Lower bounds from smaller clusters, for charges (−1, −1, −1, −1, +4) of masses (10, 10, 5, 1.5, 1)

Five point charges move in continuous three-dimensional space, with H = Σ pᵢ²/2mᵢ + Σᵢ<ⱼ qᵢqⱼ/rᵢⱼ and ħ = 1. Particles 1 to 5 have charges −1, −1, −1, −1, +4 and masses 10, 10, 5, 1.5, 1. E is the bottom of the spectrum, at zero total momentum, with identical particles symmetric in space. Labels such as 15 name groups of particles. Bound E by splitting H.

Bounds are rounded outwards (lower ones down, upper ones up). Gaps, and percentages of them, come from the printed numbers.

If H is split into pieces, E is at least the sum of their ground energies. An attraction −g/r with kinetic energy νk²/2, where the momentum k is conjugate to the separation, has the ground energy −g²/(2ν). An isolated pair has ν = 1/mᵢ + 1/mⱼ:
attracting pairs | g | ν | energy alone
15, 25 | 4 | 1.1 | −80/11
35 | 4 | 1.2 | −20/3
45 | 4 | 5/3 | −4.8

Drop the repulsions (12, 13, 14, 23, 24, 34) and divide each particle's kinetic energy equally among its attractions. Rounded down, the pairs get ν₁₅ = ν₂₅ = 0.35; ν₃₅ = 0.45; ν₄₅ = 11/12, so E ≥ −½[2 × 16/0.35 + 16/0.45 + 16/(11/12)] ≥ −72.220. Better, particle 5 gives 0.36 to 15, 0.37 to 25 and 0.27 to 35. Then ν₁₅ = 0.46; ν₂₅ = ν₃₅ = 0.47; ν₄₅ = 2/3, and E ≥ −½[16/0.46 + 2 × 16/0.47 + 16/(2/3)] ≥ −63.434.

At zero total momentum p₁ can be eliminated, and any combination Σcₙpₙ with cⱼ − cᵢ = 1 (and c₁ = 0) is conjugate to the separation of i and j. A semidefinite program picks
k₁₅ = 0.393p₂ + 0.414p₃ + 0.414p₄ + p₅, ν₁₅ = 0.645
k₂₅ = −0.393p₂ + 0.021p₃ + 0.02p₄ + 0.607p₅, ν₂₅ = 0.645
k₃₅ = −0.516p₃ + 0.015p₄ + 0.484p₅, ν₃₅ = 0.709
k₄₅ = 0.007p₃ − 0.784p₄ + 0.216p₅, ν₄₅ = 1.063
To three decimals, Σνk² is 0.199p₂² + 0.3p₃² + 0.764p₄² + 1.098p₅² + 0.199p₂·p₃ + 0.2p₂·p₄ + 0.199p₂·p₅ + 0.199p₃·p₄ + 0.2p₃·p₅ + 0.2p₄·p₅, and twice the kinetic energy is 0.2p₂² + 0.3p₃² + 0.767p₄² + 1.1p₅² + 0.2p₂·p₃ + 0.2p₂·p₄ + 0.2p₂·p₅ + 0.2p₃·p₄ + 0.2p₃·p₅ + 0.2p₄·p₅. Unrounded, the latter minus the former is positive semidefinite. So E ≥ −½[2 × 16/0.645 + 16/0.709 + 16/1.063] ≥ −43.616.

A triple can also keep part of a repulsion. Each takes a positive part of the kinetic form, which fixes its three ν (rounded here, with their shares of the isolated values; the rest of each is spent in triples that lack that pair). Its energy is at least inf (hφ)/φ for its Hamiltonian h and any φ > 0 (Barta). Here log φ is a polynomial of 255 terms in compactified distances, and Bernstein expansions verify the infimum. With optimized shares:
125: potential −1.92/r₁₅ − 1.92/r₂₅ + 1/r₁₂, with ν₁₅ = 0.4564 (41%), ν₂₅ = 0.4564 (41%), ν₁₂ = 0.0471 (24%). Its pair 15 alone would have −4.039, and the triple is above −6.7571.
135 (and likewise 235): potential −1.36/r₁₅ − 1.62/r₃₅ + 1/r₁₃, with ν₁₅ = 0.3012 (27%), ν₃₅ = 0.3879 (32%), ν₁₃ = 0.0498 (17%). Its pair 35 alone would have −3.383, and the triple is above −4.6882.
145 (and likewise 245): potential −0.72/r₁₅ − 1.38/r₄₅ + 1/r₁₄, with ν₁₅ = 0.1477 (13%), ν₄₅ = 0.4467 (27%), ν₁₄ = 0.1659 (22%). Its pair 45 alone would have −2.132, and the triple is above −2.1865.
345: potential −0.76/r₃₅ − 1.24/r₄₅ + 1/r₃₄, with ν₃₅ = 0.1684 (14%), ν₄₅ = 0.3918 (24%), ν₃₄ = 0.1479 (17%). Its pair 45 alone would have −1.962, and the triple is above −1.9906.
So E ≥ −6.7571 − 2 × 4.6882 − 2 × 2.1865 − 1.9906 ≥ −22.498.

From above, 300 correlated Gaussians give E ≤ −20.691, in ball arithmetic. Relative to that energy:
pieces | E ≥ | gap | seconds
pairs, equal shares | −72.220 | 249% | –
pairs, tuned shares | −63.434 | 207% | –
pairs, mixed momenta | −43.616 | 111% | 0.04
triples | −22.498 | 8.7% | 130
Thus −22.498 ≤ E ≤ −20.691, from the row for triples. Triples close 92% of the gap that pairs leave.

The rest is uncertified. The triples' own trial energies add up to −22.395, so up to about 5.7% of their gap comes from bounding them, and the rest from the splitting. With the repulsions dropped, the best triples would give about −42.2. In the Gaussian state the repulsion is 3.56 (12), 6.12 (13, 23), 2.90 (14, 24) and 1.37 (34), or 61% of the pairs' gap of 22.925. Each triple's mean in that state exceeds its bound. The last column is the loss, relative to |E|, of the best splitting without that triple and its copies.
triple | mean | excess, over all copies | loss without it
125 | −6.3940 | 0.3631 | 20%
135 (×2) | −4.3062 | 0.7640 | 36%
145 (×2) | −1.9610 | 0.4510 | 20%
345 | −1.7631 | 0.2275 | 7.7%

The relaxations' optimal ⟨1/r⟩, beside the Gaussian state's:
pairs | coupling | pairs' optimum | triples' optimum | Gaussians
12 | +1 | dropped | 3.2 | 3.56
13, 23 | +1 | dropped | 2.7 | 3.06
14, 24 | +1 | dropped | 1.4 | 1.45
15, 25 | −4 | 6.20 | 4.3 | 4.29
34 | +1 | dropped | 1.3 | 1.37
35 | −4 | 5.64 | 3.8 | 3.68
45 | −4 | 3.76 | 1.9 | 1.58